Casimir bounds for Cu₁₅ as a ring of 5 linked triangles

All 15 sites are Cu²⁺ (s = 1/2). H = Σ J Sᵢ·Sⱼ over 20 bonds (model values, cm⁻¹):
J = 40 on 1–2, 1–3, 2–3, 4–5, 4–6, 5–6, 7–8, 7–9, 8–9, 10–11, 10–12, 11–12, 13–14, 13–15, 14–15
J = 30 on 1–15, 3–4, 6–7, 9–10, 12–13
Bound E₀, the lowest of its 32,768 energies, by splitting H into solvable pieces.

Bounds are rounded outwards (lower ones down, upper ones up). Gaps, the slack and its shares come from the printed numbers.

If H is a sum of pieces, E₀ is at least the sum of their lowest eigenvalues. S(A) sums the spins on the sites A, so S(A)² = Σ s(s+1) + 2Σ Sᵢ·Sⱼ. Two such spins of sizes a and b, coupled to c (written a ⊗ b → c), have S(A)·S(B) = [c(c+1) − a(a+1) − b(b+1)]/2. Images are under the 10 symmetries generated by (1 3)(4 15)(5 14)(6 13)(7 12)(8 11)(9 10) and (1 4 7 10 13)(2 5 8 11 14)(3 6 9 12 15).

Minimizing each bond, E₀ ≥ −15×40×(1/2)×(1/2 + 1) − 5×30×(1/2)×(1/2 + 1) = −562.5. That would need S₁·S(2,3,15) = −3×0.75 = −2.25, below its minimum −1.25.

A star is a site with some of its neighbours. A linear program shares the couplings among stars:
  15 S₁·S(2,3,15) ≥ −15×(1/2)×(3/2 + 1) = −18.75 [10 images]
  5 S₁·S(2,3) ≥ −5×(1/2)×(1 + 1) = −5 [10 images]
  20 S₂·S(1,3) ≥ −20×(1/2)×(1 + 1) = −20; likewise S₅·S(4,6), S₈·S(7,9), S₁₁·S(10,12) and S₁₄·S(13,15)
Pairs in several pieces get their full J: 20 + 15 + 5 = 40 on 1–2; 2×15 + 2×5 = 40 on 1–3; 2×15 = 30 on 1–15 (and pairs equivalent by symmetry). So E₀ ≥ −10×18.75 − 10×5 − 5×20 = −337.5. No weights do better: ⟨Sᵢ·Sⱼ⟩ = −0.5 on 1–2, 1–3, 2–3, 4–5, 4–6, 5–6, 7–8, 7–9, 8–9, 10–11, 10–12, 11–12, 13–14, 13–15, 14–15; −0.25 on 1–15, 3–4, 6–7, 9–10, 12–13 obeys all such inequalities at this energy. But it makes S(1,2,3)² = 2.25 + 2×(−3×0.5) = −0.75, below its minimum 0.75.

Adding triangles:
  20 S(1,2,3)² ≥ 20×(1/2)×(3/2) = 15; likewise S(4,5,6)², S(7,8,9)², S(10,11,12)² and S(13,14,15)²
  30 S₁·S₁₅ ≥ −30×(1/2)×(1/2 + 1) = −22.5; likewise S₃·S₄, S₆·S₇, S₉·S₁₀ and S₁₂·S₁₃
Subtract the squares' s(s+1) terms, 300×0.75 = 225. So E₀ ≥ 5×15 − 5×22.5 − 225 = −262.5.

S(A)², S(B)² and S(A)·S(B) commute, so mixed pieces are solvable too, bonded or not:
  (90/7) S₁·S(2,3,15) + (15/7) S(2,3,15)² is least at 1/2 ⊗ 3/2 → 1: (90/7)×(−5/4) + (15/7)×(15/4) = −225/28 [10 images]
  −(30/7) S(1,6)·S(3,4) + (15/7) S(3,4)² is least at 1 ⊗ 1 → 2: −(30/7)×1 + (15/7)×2 = 0 [5 images]
  (80/7) S(1,2,3)² ≥ (80/7)×(1/2)×(3/2) = 60/7; likewise S(4,5,6)², S(7,8,9)², S(10,11,12)² and S(13,14,15)²
  −(30/7) S₁·S₁₄ ≥ −(30/7)×(1/2)×(1/2) = −15/14; likewise S₂·S₄, S₂·S₁₅, S₃·S₅, S₅·S₇, S₆·S₈, S₈·S₁₀, S₉·S₁₁, S₁₁·S₁₃ and S₁₂·S₁₄
Pairs in several pieces get their full J: 160/7 + 90/7 + 30/7 = 40 on 1–2; 160/7 + 2×90/7 − 2×30/7 = 40 on 1–3; 30/7 − 30/7 = 0 on 1–4, 1–14; 2×90/7 + 30/7 = 30 on 1–15 (and pairs equivalent by symmetry). Subtract the squares' s(s+1) terms, (1800/7)×(3/4) = 1350/7. So E₀ ≥ −10×225/28 + 5×60/7 − 10×15/14 − 1350/7 = −3375/14.

Any state's mean energy bounds E₀ from above. A collinear state with 3, 6, 9, 12, 15 down frustrates 1–2, 4–5, 7–8, 10–11, 13–14 and gives −10×10 − 5×7.5 + 5×10 = −87.5. In a coupled state Sᵢ acts as gᵢS(A) (projection theorem), with g = 1 at first. Joining A to B adds the energy K times the product S(A)·S(B), where K = Σ J gᵢgⱼ over the bonds between them:
  Align S(11,13) to 1: g = 1/2.
  S₃ with S₄, 1/2 ⊗ 1/2 → 0: product (0 − 0.75 − 0.75)/2 = −0.75, K = 30, energy −22.5.
  S₉ with S₁₀, 1/2 ⊗ 1/2 → 0: product (0 − 0.75 − 0.75)/2 = −0.75, K = 30, energy −22.5.
  S₇ with S₈, 1/2 ⊗ 1/2 → 0: product (0 − 0.75 − 0.75)/2 = −0.75, K = 40, energy −30.
  S₅ with S₆, 1/2 ⊗ 1/2 → 0: product (0 − 0.75 − 0.75)/2 = −0.75, K = 40, energy −30.
  S₁ with S₂, 1/2 ⊗ 1/2 → 0: product (0 − 0.75 − 0.75)/2 = −0.75, K = 40, energy −30.
  S(11,13) with S₁₂, 1 ⊗ 1/2 → 1/2: product (0.75 − 2 − 0.75)/2 = −1, K = 40×(1/2) + 30×(1/2) = 35, energy −35.
  S₁₄ with S₁₅, 1/2 ⊗ 1/2 → 0: product (0 − 0.75 − 0.75)/2 = −0.75, K = 40, energy −30.
So E₀ ≤ −2×22.5 − 4×30 − 35 = −200, with S = 1/2 carried by S(11,12,13).

method | certified E₀ | relative gap to −214.19
20 bonds | ≥ −562.50 | 163%
+ 45 stars | ≥ −337.50 | 58%
+ 5 triangles | ≥ −262.50 | 23%
30 pieces as above | ≥ −241.08 | 13%
SDP, ⟨O†O⟩ ≥ 0 for O linear in the spins (14 moments, <0.1 s) | ≥ −337.51 | 58%
SDP, O quadratic (455 moments, 0.7 s) | ≥ −219.31 | 2.4%
collinear | ≤ −87.50 | 59%
coupled | ≤ −200.00 | 6.6%
matrix-product state (70 multiplets kept, S = 1/2, 0.8 s) | ≤ −214.19 | 0

Uncertified ⟨Sᵢ·Sⱼ⟩, averaged over images, in the matrix-product state (coupled state in brackets): −0.355 (−0.350) on 1–2, 0.012 (0.000) on 1–3, −0.496 (−0.400) on 1–15. The last split's slack, −214.19 + 241.08 = 26.89, divides among its pieces by how far their means in that state (from unrounded correlations) exceed their minima:
piece | mean | minimum | share with images
(90/7) S₁·S(2,3,15) + (15/7) S(2,3,15)² | −6.95 | −225/28 | 40%
(80/7) S(1,2,3)² | 9.73 | 60/7 | 22%
−(30/7) S(1,6)·S(3,4) + (15/7) S(3,4)² | 1.05 | 0 | 20%
−(30/7) S₁·S₁₄ | −0.58 | −15/14 | 18%